Anticommuting sets for six Majorana fermions with eight couplings

The γᵢ are Hermitian, with γᵢγⱼ + γⱼγᵢ = 2δᵢⱼ, and act on 8 states, of both fermion parities. A string is a Hermitian product such as iγ₁γ₂, and squares to 1. Enclose the lowest eigenvalue E₀ of
  (a) H = −3iγ₁γ₃ − 3iγ₄γ₆ + 2γ₁γ₂γ₃γ₄ + γ₁γ₂γ₄γ₅ − 2γ₁γ₂γ₅γ₆ − 3γ₁γ₃γ₅γ₆ + γ₂γ₃γ₄γ₅ + γ₂γ₃γ₄γ₆
  (b) H = 2iγ₁γ₃ − 3iγ₄γ₆ + 3γ₁γ₂γ₃γ₄ + 2γ₁γ₂γ₄γ₅ − 2γ₁γ₂γ₅γ₆ + γ₁γ₃γ₅γ₆ − γ₂γ₃γ₄γ₅ + γ₂γ₃γ₄γ₆

Bounds are rounded outwards (lower ones down, upper ones up). Percentages come from the rounded numbers as printed.

(a) Giving each term its own lowest eigenvalue, E₀ ≥ −16. These terms anticommute:
  iγ₁γ₃ with γ₁γ₂γ₄γ₅, γ₁γ₂γ₅γ₆, γ₂γ₃γ₄γ₅, γ₂γ₃γ₄γ₆
  iγ₄γ₆ with γ₁γ₂γ₃γ₄, γ₁γ₂γ₄γ₅, γ₁γ₂γ₅γ₆, γ₁γ₃γ₅γ₆, γ₂γ₃γ₄γ₅
  γ₁γ₂γ₃γ₄ with γ₁γ₂γ₄γ₅, γ₂γ₃γ₄γ₅, γ₂γ₃γ₄γ₆
  γ₁γ₂γ₄γ₅ with γ₁γ₂γ₅γ₆, γ₂γ₃γ₄γ₅
  γ₁γ₂γ₅γ₆ with γ₁γ₃γ₅γ₆
  γ₂γ₃γ₄γ₅ with γ₂γ₃γ₄γ₆
A sum Σ aP of mutually anticommuting strings squares to Σ a², so it is at least −√(Σ a²). Splitting the terms into such groups,
  −3iγ₁γ₃ + γ₁γ₂γ₄γ₅ + γ₂γ₃γ₄γ₅ ≥ −√(9 + 1 + 1) = −√11
  2γ₁γ₂γ₃γ₄ + γ₂γ₃γ₄γ₆ ≥ −√(4 + 1) = −√5
  −3iγ₄γ₆ − 2γ₁γ₂γ₅γ₆ − 3γ₁γ₃γ₅γ₆ ≥ −√(9 + 4 + 9) = −√22
and E₀ ≥ −√5 − √11 − √22 ≥ −10.2432.

Putting a = ⟨P⟩ gives Σ⟨P⟩² ≤ 1 on any such set. These inequalities can be added with weights, even where the sets overlap. The weighted sets
  2 × {iγ₄γ₆, γ₁γ₂γ₃γ₄, γ₁γ₂γ₄γ₅, γ₂γ₃γ₄γ₅}
  2 × {iγ₁γ₃, γ₂γ₃γ₄γ₅, γ₂γ₃γ₄γ₆}
  1 × {iγ₁γ₃, γ₁γ₂γ₄γ₅, γ₁γ₂γ₅γ₆}
  3 × {iγ₄γ₆, γ₁γ₂γ₅γ₆, γ₁γ₃γ₅γ₆}
add up to 3⟨iγ₁γ₃⟩² + 5⟨iγ₄γ₆⟩² + 2⟨γ₁γ₂γ₃γ₄⟩² + 3⟨γ₁γ₂γ₄γ₅⟩² + 4⟨γ₁γ₂γ₅γ₆⟩² + 3⟨γ₁γ₃γ₅γ₆⟩² + 4⟨γ₂γ₃γ₄γ₅⟩² + 2⟨γ₂γ₃γ₄γ₆⟩² ≤ 8. By Cauchy–Schwarz, with each squared coupling divided by its coefficient in that sum,
  ⟨H⟩² ≤ 8·(9/3 + 9/5 + 4/2 + 1/3 + 4/4 + 9/3 + 1/4 + 1/2) = 1426/15,
so E₀ ≥ −9.7503.

For an upper bound, start from the state with iγ₁γ₃ = 1, iγ₂γ₄ = iγ₅γ₆ = −1. With c = cos θ and s = sin θ, U = exp(iθG/2) has U†PU = cP + i·sPG if P anticommutes with G. Apply U in turn for
  G = γ₁γ₂γ₃γ₆, c₁ = 15/17, s₁ = 8/17
  G = iγ₂γ₃, c₂ = 24/25, s₂ = −7/25
Only products of the fixed strings have nonzero means in the starting state, so ⟨iγ₁γ₃⟩ = c₂ = 24/25, ⟨iγ₄γ₆⟩ = s₁ = 8/17, ⟨γ₁γ₂γ₃γ₄⟩ = −c₁ = −15/17, ⟨γ₁γ₂γ₄γ₅⟩ = ⟨γ₂γ₃γ₄γ₅⟩ = ⟨γ₂γ₃γ₄γ₆⟩ = 0, ⟨γ₁γ₂γ₅γ₆⟩ = −c₁s₂ = 21/85, ⟨γ₁γ₃γ₅γ₆⟩ = c₁c₂ = 72/85. This gives ⟨H⟩ = −3·(24/25) − 3·(8/17) + 2·(−15/17) − 2·(21/85) − 3·(72/85) = −3864/425 ≤ −9.0917.

Hence −9.7503 ≤ E₀ ≤ −9.0917, a gap of 7.2% of the trial energy's depth below the spectrum's mean (at 0). Numerically (uncertified) E₀ ≈ −9.1471, so the lower bound has 92% of the slack. In the numerical ground state the sets have Σ⟨P⟩² ≈ 1.00, 0.89, 0.94, 0.99. Equality in the bound would need, among other things, ⟨γ₂γ₃γ₄γ₆⟩ ≈ −0.41, ⟨γ₁γ₂γ₅γ₆⟩ ≈ 0.41 and ⟨γ₁γ₂γ₄γ₅⟩ ≈ −0.27, where that state has −0.06, 0.25 and 0.003.

(b) Term by term, E₀ ≥ −15. Grouping the terms,
  2iγ₁γ₃ + γ₂γ₃γ₄γ₆ ≥ −√(4 + 1) = −√5
  3γ₁γ₂γ₃γ₄ + 2γ₁γ₂γ₄γ₅ − γ₂γ₃γ₄γ₅ − 3iγ₄γ₆ ≥ −√(9 + 4 + 1 + 9) = −√23
  −2γ₁γ₂γ₅γ₆ + γ₁γ₃γ₅γ₆ ≥ −√(4 + 1) = −√5
and E₀ ≥ −2√5 − √23 ≥ −9.2680.

The weighted sets
  7 × {iγ₄γ₆, γ₁γ₂γ₃γ₄, γ₁γ₂γ₄γ₅, γ₂γ₃γ₄γ₅}
  2 × {iγ₁γ₃, γ₂γ₃γ₄γ₅, γ₂γ₃γ₄γ₆}
  1 × {γ₁γ₂γ₃γ₄, γ₂γ₃γ₄γ₅, γ₂γ₃γ₄γ₆}
  3 × {iγ₁γ₃, γ₁γ₂γ₄γ₅, γ₁γ₂γ₅γ₆}
  3 × {iγ₄γ₆, γ₁γ₂γ₅γ₆, γ₁γ₃γ₅γ₆}
add up to 5⟨iγ₁γ₃⟩² + 10⟨iγ₄γ₆⟩² + 8⟨γ₁γ₂γ₃γ₄⟩² + 10⟨γ₁γ₂γ₄γ₅⟩² + 6⟨γ₁γ₂γ₅γ₆⟩² + 3⟨γ₁γ₃γ₅γ₆⟩² + 10⟨γ₂γ₃γ₄γ₅⟩² + 3⟨γ₂γ₃γ₄γ₆⟩² ≤ 16. By Cauchy–Schwarz,
  ⟨H⟩² ≤ 16·(4/5 + 9/10 + 9/8 + 4/10 + 4/6 + 1/3 + 1/10 + 1/3) = 1118/15,
so E₀ ≥ −8.6333.

For an upper bound, start from the state with iγ₁γ₃ = iγ₅γ₆ = −1, iγ₂γ₄ = 1. Apply U in turn for
  G = γ₁γ₃γ₄γ₅, c₁ = 4/5, s₁ = 3/5
  G = iγ₃γ₅, c₂ = 15/17, s₂ = −8/17
  G = iγ₂γ₃, c₃ = 12/13, s₃ = 5/13
Then ⟨iγ₁γ₃⟩ = −c₂c₃ = −180/221, ⟨iγ₄γ₆⟩ = s₁ = 3/5, ⟨γ₁γ₂γ₃γ₄⟩ = −c₁c₂ = −12/17, ⟨γ₁γ₂γ₄γ₅⟩ = c₁s₂c₃ = −384/1105, ⟨γ₁γ₂γ₅γ₆⟩ = c₁s₃ = 4/13, ⟨γ₁γ₃γ₅γ₆⟩ = −c₁c₃ = −48/65, ⟨γ₂γ₃γ₄γ₅⟩ = 0, ⟨γ₂γ₃γ₄γ₆⟩ = s₂ = −8/17. This gives ⟨H⟩ = 2·(−180/221) − 3·(3/5) + 3·(−12/17) + 2·(−384/1105) − 2·(4/13) − 48/65 − 8/17 = −8913/1105 ≤ −8.0660.

Hence −8.6333 ≤ E₀ ≤ −8.0660, a gap of 7.0% of the trial energy's depth below the spectrum's mean (at 0). Numerically E₀ ≈ −8.1466, so the lower bound has 86% of the slack. In the ground state the sets have Σ⟨P⟩² ≈ 0.97, 0.81, 0.83, 0.87, 1.00. Equality in the bound would need, among other things, ⟨γ₁γ₂γ₅γ₆⟩ ≈ 0.62, ⟨iγ₄γ₆⟩ ≈ 0.56 and ⟨γ₂γ₃γ₄γ₆⟩ ≈ −0.62, where that state has 0.39, 0.48 and −0.49.